One electron on the bare nuclei of HFO₂S₂ (SMILES O=S(=O)(F)S)

The 6 nuclei of HFO₂S₂ are fixed by this idealized Z-matrix, in bohr and degrees:
O1
S2 O1 2.75
O3 S2 2.75 O1 122
F4 S2 3 O1 106 O3 121
S5 S2 3.9 O1 108 O3 −126
H6 S5 2.55 S2 94.5 O1 67
One nonrelativistic electron in ℝ³ has H = −½Δ − Σ Zᵢ/rᵢ in atomic units. We enclose the deepest levels of this ion, HFO₂S₂⁵⁷⁺.

Bounds are rounded outwards (lower ones down, upper ones up). Percentages come from the printed numbers.

Near a nucleus Z, the other 5 attract by Φ + U₁ + U₂ + …, where the multipole Uₗ has the angular mean square (Mₗrˡ)²/(2l+1), so M₁ is the field. Its 1s level should be near e = −Z²/2 − Φ. Distances are shown rounded, but all sums use them unrounded.
S2: Φ = 2×8/2.75 + 9/3 + 16/3.9 + 1/4.82 ≈ 13.128, so e ≈ −141.128. The fields, 1.1 from O1, 1.1 from O3, 1.1 from S5, 1.0 from F4 and 1 more, combine to M₁ = 0.221; M₂ = 0.196 and M₃ = 0.341.
F4: Φ = 2×8/4.59 + 16/3 + 16/5.53 + 1/7.32 ≈ 11.847, so e ≈ −52.347. The fields, 1.8 from S2, 0.52 from S5, 0.38 from O3, 0.38 from O1 and 1 more, combine to M₁ = 2.80; M₂ = 0.707 and M₃ = 0.201.
S5: Φ = 2×8/5.42 + 16/3.9 + 9/5.53 + 1/2.55 ≈ 9.072, so e ≈ −137.072. The fields, 1.1 from S2, 0.29 from F4, 0.27 from O1, 0.27 from O3 and 1 more, combine to M₁ = 1.77; M₂ = 0.341 and M₃ = 0.085.

Cutting space into disjoint balls and their exterior, with Neumann conditions, lowers every level. For a nucleus alone in a ball of radius d, the slopes of hydrogen's regular s and p solutions at Zd give floors, in units of Z²: S (d = 0.8) has its first two levels above −0.501×256 and −0.129×256; F (d = 1) has its first two levels above −0.501×81 and −0.149×81; O (d = 0.6) has no level under −0.509×64; H (d = 0.5) has no level under −3.056. In S2's ball the others attract by at most Σ Z/(distance − 0.8) ≈ 2×8/1.95 + 9/2.2 + 16/3.1 + 1/4.02, which rounds up to 17.8. The exterior's potential is harmonic, so it is lowest on some ball's surface. For each ball, here are that attraction, the floors under its first two levels, and the floor under the potential on its surface.
ball | others | first | second | surface
O1, O3 | 15.2 | −47.8 | – | −28.6
S2 | 17.8 | −146.1 | −50.9 | −37.8
F4 | 16.2 | −56.8 | −28.3 | −25.2
S5 | 11.1 | −139.4 | −44.2 | −31.1
H6 | 15.9 | −19.0 | – | −17.9
So at most 3 levels lie under ρ = −50.9, set by S2's second level, and the ground energy is at least −146.1, against −1682 for the united atom. The balls tried give no ρ a full hartree above the 1s levels of O, so those aren't enclosed.

With that count, Temple's lower bound lies about σ²/(−50.9 − e) under the energy of a trial function with variance σ². A plain 1s has σ² ≈ M₁²/Z² + 9M₂²/2Z⁴ + 45M₃²/Z⁶. The factor 1 + Σ Uₗ(1/(lZ²) + r/((l+1)Z)), over l ≤ L, cancels those multipoles and gains about 9M₁²/4Z⁴ + 15M₂²/2Z⁶ + 525M₃²/8Z⁸.
S2: σ² ≈ 0.221²/256 + 0.196²/14564 + 0.341²/372827 ≈ 0.00019, and with every remainder bounded it is at most 0.00020, costing 0.00020/90.2 = 2.2×10⁻⁶. Polarizing gains 1.7×10⁻⁶ + 1.7×10⁻⁸ + 1.8×10⁻⁹, and leaves σ² ≤ 3.0×10⁻⁶, 3.2×10⁻⁷, 1.3×10⁻⁹ for L = 1, 2, 3.
F4: σ² ≈ 2.80²/81 + 0.707²/1458 + 0.201²/11810 ≈ 0.097, and with every remainder bounded it is at most 0.098, costing 0.098/1.45 = 0.068. Polarizing gains 0.0027 + 7.1×10⁻⁶ + 6.2×10⁻⁸, and leaves σ² ≤ 0.00058, 6.1×10⁻⁵, 5.5×10⁻⁵ for L = 1, 2, 3.
S5: σ² ≈ 1.77²/256 + 0.341²/14564 + 0.085²/372827 ≈ 0.012, and with every remainder bounded it is at most 0.013, costing 0.013/86.2 = 0.00015. Polarizing gains 0.00011 + 5.2×10⁻⁸ + 1.1×10⁻¹⁰, and leaves σ² ≤ 9.2×10⁻⁶, 1.1×10⁻⁷, 8.4×10⁻⁸ for L = 1, 2, 3.

Lehmann's method treats the 3 functions together: if (H−λ)(H−ρ) is negative on the span of m of them, m levels lie between λ and ρ. Terms between sites are bounded by Cauchy–Schwarz. This and Ritz's upper bounds take 0.2 s of interval arithmetic. The table has each level's enclosure without polarization, its widths before rounding as L grows, and the best enclosure.
level | near | L=0 | widths at L=1, 2, 3 | best | width/Φ
1 | S2 | [−141.1280357, −141.1280335] | 3×10⁻⁸, 3×10⁻⁹, 2×10⁻¹¹ | [−141.128035216, −141.128035215] | 8×10⁻⁹%
2 | S5 | [−137.07259, −137.07244] | 1×10⁻⁷, 1×10⁻⁹, 8×10⁻¹⁰ | [−137.072553615, −137.072553613] | 2×10⁻⁸%
3 | F4 | [−52.415, −52.347] | 0.0004, 4×10⁻⁵, 3×10⁻⁵ | [−52.34977, −52.34973] | 0.0003%

The S levels spread over at least 4.05, from S2 up to S5. To more digits F4's e is in [−52.3470196, −52.3470195], so level 3 lies between 0.00271 and 0.00276 below it. The balls' −146.1 was 3.5% too low.